A particle in a polyiamond of 33 triangles

▲A ▼B ▲C ▼D ▲E ·· ·· ·· ·· ··
·· ·· ▼F ▲G ▼H ▲I ·· ▲J ▼K ··
·· ▼L ▲M ▼N ▲O ▼P ▲Q ▼R ▲S ▼T
▼U ▲V ▼W ▲X ▼Y ▲Z ▼a ·· ·· ··
▲b ▼c ▲d ▼e ▲f ▼g ·· ·· ·· ··

These equilateral triangles of side 1 are joined along their common edges. Bound the lowest eigenvalue λ₁ of the continuum −∇² with hard walls. How much must be known about the higher levels?

Bounds are rounded outwards (lower ones down, upper ones up), and the tabulated levels μ are rounded down and Ritz values up. Gaps come from the printed bounds.

The area is 33√3/4, so Faber–Krahn gives λ₁ ≥ 1.271. Along the three lattice directions, chord lengths ℓ are at most (5, 5, 5) in N; (5, 5, 4) in O; (5, 4, 4) in P, Q, Y and Z. Each chord costs at least π²/ℓ², |∇ψ|² is 2/3 of the three squared derivatives' sum, and no triangle, listed or not, has a smaller Σ1/ℓ² than the first, so λ₁ ≥ (2π²/3)(1/25 + 1/25 + 1/25) ≥ 0.7895.

Crouzeix–Raviart functions are linear on each triangle and match only at edge midpoints. Their lowest level μ obeys μu = 16u − 4s, where s sums u over the other edges of an edge's two triangles. By Collatz–Wielandt, the largest s/u for any positive u on the 38 inner edges bounds μ from below:

edge | u | s | s/u ≤
AB | 3 | 9 | 3.000
BC | 9 | 3 + 11 + 17 = 31 | 3.445
CD | 11 | 9 + 17 + 11 = 37 | 3.364
CF | 17 | 9 + 11 + 40 = 60 | 3.530
DE | 11 | 11 + 28 = 39 | 3.546
EH | 28 | 11 + 51 + 37 = 99 | 3.536
FG | 40 | 17 + 51 + 75 = 143 | 3.575
GH | 51 | 28 + 40 + 75 + 37 = 180 | 3.530
GN | 75 | 40 + 51 + 82 + 95 = 268 | 3.574
HI | 37 | 28 + 51 + 51 = 130 | 3.514
IP | 51 | 37 + 85 + 60 = 182 | 3.569
JK | 5 | 17 | 3.400
JR | 17 | 5 + 38 + 17 = 60 | 3.530
LM | 45 | 82 + 78 = 160 | 3.556
MN | 82 | 75 + 45 + 78 + 95 = 293 | 3.574
MW | 78 | 45 + 82 + 66 + 86 = 279 | 3.577
NO | 95 | 75 + 82 + 85 + 98 = 340 | 3.579
OP | 85 | 51 + 95 + 98 + 60 = 304 | 3.577
OY | 98 | 95 + 85 + 93 + 77 = 350 | 3.572
PQ | 60 | 51 + 85 + 38 + 40 = 214 | 3.567
QR | 38 | 17 + 60 + 40 + 17 = 134 | 3.527
Qa | 40 | 60 + 38 + 44 = 142 | 3.550
RS | 17 | 17 + 38 + 5 = 60 | 3.530
ST | 5 | 17 | 3.400
UV | 30 | 66 + 40 = 106 | 3.534
VW | 66 | 78 + 30 + 40 + 86 = 234 | 3.546
Vc | 40 | 30 + 66 + 19 + 28 = 143 | 3.575
WX | 86 | 78 + 66 + 93 + 71 = 308 | 3.582
XY | 93 | 98 + 86 + 71 + 77 = 332 | 3.570
Xe | 71 | 86 + 93 + 38 + 37 = 254 | 3.578
YZ | 77 | 98 + 93 + 44 + 40 = 275 | 3.572
Za | 44 | 40 + 77 + 40 = 157 | 3.569
Zg | 40 | 77 + 44 + 22 = 143 | 3.575
bc | 19 | 40 + 28 = 68 | 3.579
cd | 28 | 40 + 19 + 38 = 97 | 3.465
de | 38 | 71 + 28 + 37 = 136 | 3.579
ef | 37 | 71 + 38 + 22 = 131 | 3.541
fg | 22 | 40 + 37 = 77 | 3.500

So μ ≥ 16 − 4×154/43 = 72/43, from WX. Liu's bound 1/λ₁ ≤ 1/μ + (0.1893h)² allows for what such functions miss on triangles of side h. With h = 1 it gives λ₁ ≥ 1.579. From above, take a continuous piecewise linear ψ with these values on the lattice with h = 1/2, where dots lie on the wall:

     ·   ·   ·   ·   ·
   ·   0   1   2   2   ·
 ·   ·   ·   2   5   4   ·       ·   ·   ·
           ·   5   9   7   ·   ·   0   ·
     ·   ·   ·  11  13   9   ·   1   ·   ·   ·
       ·   5  12  18  16  10   4   1   0   ·
 ·   ·   ·  12  19  20  15   7   ·   ·   ·
   ·   3   9  16  19  17   9   ·
     ·   6  11  15  14   9   ·
   ·   2   5   8   8   6   ·
 ·   ·   ·   ·   ·   ·   ·

With Σψ² = 4555 and Σψψ′ = 11844 over neighbouring pairs, λ₁ ≤ 32(13665 − 11844)/(13665 + 11844) ≤ 2.285. On finer meshes, the same two methods give:

h | edges | μ | lower | upper | gap/upper | time
1/2 | 175 | 1.942 | 1.908 | 2.274 | 16% | 10 ms
1/4 | 746 | 2.0246 | 2.015 | 2.150 | 6.3% | 30 ms
1/8 | 3076 | 2.0577 | 2.055 | 2.108 | 2.5% | 70 ms
1/16 | 12488 | 2.071 | 2.070 | 2.092 | 1.1% | 0.8 s (also bounding λ₂ to λ₅)

The finest mesh also proves λ₂ ≥ ρ = 4.14. For a normalized trial state u of energy Λ < ρ and a field σ with div σ = −Λu, let η² = ∫|σ − ∇u|². Lehmann–Goerisch gives 1/λ₁ ≤ 1/Λ + ρη²/(Λ²(ρ − Λ)).

degree | triangles | η² | lower | upper Λ | gap/upper | time
2 | 132 | 0.039 | 2.032 | 2.109 | 3.7% | 20 ms
4 | 132 | 0.0102 | 2.067 | 2.088 | 1.0% | 30 ms
2 | 280, graded | 0.0053 | 2.075 | 2.086 | 0.53% | 30 ms
4 | 428, graded | 4.76×10⁻⁵ | 2.081168 | 2.081264 | 0.0046% | 80 ms

Keep degree 4 without grading, whose lowest Ritz values are 2.088, 4.164, 5.352 and 6.908. With n states, ρ must bound level n + 1 and exceed the n-th of these.

n | source of ρ | ρ | λ₁ ≥ | gap/2.088
1 | two equal discs (Krahn–Szegő) | 2.54 | 2.031 | 2.7%
1 | h = 1/2 | 3.81 | 2.065 | 1.1%
1 | h = 1/4 | 4.04 | 2.066 | 1.1%
1 | h = 1/16 | 4.14 | 2.067 | 1.0%
2 | h = 1/16 | 5.31 | 2.070 | 0.86%
4 | h = 1/16 | 7.69 | 2.073 | 0.72%